The transverse-field Ising model on a 10-site fragment of the honeycomb lattice, at Γ = 2

With Pauli matrices on 10 sites, H = C − Γ Σ Xᵢ and C = Σ J ZᵢZⱼ over 10 bonds:
J = 2 on 1–2, 9–10
J = 1 on 2–3, 4–6, 5–7, 8–9
J = −1 on 3–4, 3–5, 6–8, 7–8
Bound the lowest energy E₀.

Bounds are rounded outwards (lower ones down, upper ones up), and the values g(b) are rounded down before they are summed. Errors come from the printed bounds.

C is least, −12, in 2 configurations, such as {1,3,4,5,9} down. So −12 − 10×2 = −32 ≤ E₀ ≤ −20, the energy with every X = 1. Give each site half of its bonds' energy, of size at most ½Σ|J|. Xᵢ anticommutes with that, so E₀ ≥ −6×√(2² + 1²) − 4×√(2² + 1.5²) ≥ −23.417.

No off-diagonal element is positive, so E₀ ≥ min Hψ/ψ over configurations, for any ψ > 0 (Barta). Take ψ = r^(C/2) with r = 0.79. If flipping site i raises C by 2bᵢ, then Hψ/ψ = Σ g(bᵢ) with g(b) = −b/2 − 2×0.79ᵇ, which is at least −2.487 at b = 3, −2.249 at 2, −2.08 at 1, −2 at 0, −2.032 at −1, −2.205 at −2, −2.557 at −3. The worst configuration at each value of C:
C | configurations | down spins of the worst | Hψ/ψ
−12 | 2 | {1,3,4,5,9} | 4g(3) + 6g(2) ≥ −23.442
−10 | 4 | {2,3,4,5,9} | 2g(3) + 6g(2) + 2g(1) ≥ −22.628
−8 | 36 | {2,6,7,8} | 3g(3) + 5g(2) + g(−1) + g(−2) ≥ −22.943
−6 | 68 | {1,3,4,5} | 2g(3) + 5g(2) + g(1) + g(−2) + g(−3) ≥ −23.061
−4 | 126 | {1,2,6,7,8} | 2g(3) + 4g(2) + 2g(−1) + 2g(−2) ≥ −22.444
−2 | 184 | {2,6,7} | 2g(3) + 3g(2) + 2g(0) + g(−2) + 2g(−3) ≥ −23.04
0 | 184 | {1…5} | 4g(2) + 2g(1) + 2g(−2) + 2g(−3) ≥ −22.68
2 | 184 | {1,3…7} | 2g(3) + g(2) + 2g(0) + 3g(−2) + 2g(−3) ≥ −22.952
4 | 126 | {4,5} | 2g(2) + g(1) + 2g(0) + 2g(−2) + 3g(−3) ≥ −22.659
6 | 68 | {2,4,5,6,7} | g(3) + g(2) + g(−1) + 5g(−2) + 2g(−3) ≥ −22.907
8 | 36 | {1,4,5,6,7} | g(2) + g(1) + 5g(−2) + 3g(−3) ≥ −23.025
10 | 4 | {1,2,4,5,6,7} | 2g(−1) + 6g(−2) + 2g(−3) ≥ −22.408
12 | 2 | {4,5,6,7} | 6g(−2) + 4g(−3) ≥ −23.458
So Barta's bound is E₀ ≥ −23.458.

The eigenvector certifies −22.00901 ≤ E₀ ≤ −22.00900. It has mean X ≈ 0.90, and weight ≈ 0.040 on the 2 minima of C. Optimized Barta and Rayleigh bounds, with sizes counted after symmetry, and errors from that upper end relative to the 2.009 that it gains below −20:
  log ψ ∝ C (1 parameter): −23.439 (71%) and −21.962 (2.3%)
  a weight per bond (4 parameters): −23.353 (67%) and −21.965 (2.2%)
  + ZᵢZⱼ at distance 2 (8 parameters): −22.344 (17%) and −22.0044 (0.23%)
  + all ZᵢZⱼ (18 parameters): −22.126 (5.8%) and −22.00862 (0.019%)
  + any function of each bᵢ (19 parameters): −22.076 (3.3%) and −22.00879 (0.010%)
Minimizing ⟨H⟩ subject only to ⟨O†O⟩ ≥ 0 needs no enumeration. It gives −22.098 (4.4%; 58 moments) with O spanned by 1 and single Paulis, −22.098 (4.4%; 94 moments) with bond ZZ too and −22.0121 (0.15%; 422 moments, 0.2 s) with all bond strings.

The two simple lower bounds at other fields, each retuned:
Γ | anticommutation ≥ | r | Barta ≥ | E₀ ≤
0.25 | −12.27 | 0.41 | −12.33 | −12.13
1 | −15.70 | 0.66 | −15.77 | −14.33
3 | −32.40 | 0.8504 | −32.41 | −31.33
10 | −100.75 | 0.9514 | −100.76 | −100.39